Intermediate Hamiltonians for the Gaussian well in two dimensions

In the continuum in two dimensions, H = −∇² + V(r) (ħ = 1, mass ½), with V(r) = −4e^(−r²). Bound the lowest level E with m = 0, by splitting off a solvable Coulomb Hamiltonian H₀ and projecting the rest on N functions. Errors, in brackets, are relative to the binding energy.

Bounds are rounded outwards (lower ones down, upper ones up), and the Sturmians' κ and Z in the safe direction. Errors come from the printed numbers.

Write H = H₀ + W with W > 0. By Cauchy–Schwarz, W ≥ Σ|i⟩(B⁻¹)ᵢⱼ⟨j| for any N functions, where Bᵢⱼ = ⟨i|1/W|j⟩. Bazley takes H₀'s lowest eigenstates, so the levels are bounded below by those of an N×N matrix, but capped at the first level of H₀ that is left out. Ritz's upper bound uses ⟨i|W|j⟩ in place of B⁻¹. Integrals and eigenvalues are enclosed in interval arithmetic, and errors are measured from the middle of a validated node count's interval. The tables give that matrix's lowest eigenvalue, the cap, and the resulting bounds.

For m = 0, −1.056951 < E < −1.056950. The base potential −1.8/r leaves W = 1.8/r − 4e^(−r²). H₀'s levels begin −3.24, −0.36 and −0.1296, and its first two reduced radial functions are √r e^(−9r/5) and (1 − 6r/5)√r e^(−3r/5). In the first, ⟨1/W⟩ ≈ 2.361644, whose inverse 0.423434 replaces ⟨W⟩ ≈ 3.59570. For N = 2, with normalized functions, B ≈ [[2.36164, −0.0202766], [−0.0202766, 2.21040]] and B⁻¹ ≈ [[0.423468, 0.00388459], [0.00388459, 0.452442]].
N | matrix's lowest | cap | lower | Ritz
1 | −2.817 | −0.36 | −2.82 (167%) | 0.36 (134%)
2 | −2.817 | −0.1296 | −2.82 (167%) | −0.26 (75%)
3 | −2.817 | −81/1225 | −2.82 (167%) | −0.28 (74%)
4 | −2.817 | −0.04 | −2.82 (167%) | −0.28 (74%)
6 | −2.817 | −81/4225 | −2.82 (167%) | −0.29 (73%)

Bound Coulomb states are not complete, but the Sturmians Sₙ, which are √r e^(−κr) times Laguerre polynomials orthonormal in the weight 1/r, are. With a base −Z/r, they make H₀ + κ² diagonal, with entries 2κ(n + 0.5) − Z for n = 0, 1, …. Projecting W on Sₙ/r then proves E ≥ −κ² if that diagonal plus B⁻¹ is positive, and no omitted entry is negative. Any Z ≥ 1.8 keeps W positive, and Z is taken about as large as the omitted entries allow. The Ritz column uses its own κ, at which −κ² is its result. For N = 1, κ = 1.092 and Z = 3.2 give the entries −2.108 and 0.076, and B⁻¹ ≈ 2.10857 lifts the first to 0.00057. For N = 2, κ = 1.042 and Z = 5.1 give the entries −4.058, −1.974 and 0.11. Then B ≈ [[0.24606552, −0.0092923670], [−0.0092923670, 0.22013436]], and the sum [[0.012447, 0.17182], [0.17182, 2.5759]] has determinant 0.0025.
N | κ | Z | lower | Sturmian Ritz | time
1 | 1.092 | 3.2 | −1.20 (14%) | −0.94 (11%) | 70 ms
2 | 1.042 | 5.1 | −1.086 (2.7%) | −0.95 (10%) | 0.2 s
3 | 1.0304 | 7.2 | −1.0618 (0.46%) | −1.016 (3.9%) | 0.3 s
4 | 1.02884 | 9.2 | −1.0586 (0.16%) | −1.0477 (0.88%) | 0.5 s
6 | 1.02834 | 13 | −1.05749 (0.051%) | −1.0555 (0.14%) | 0.9 s
From below, one Sturmian beats the best result with six bound states.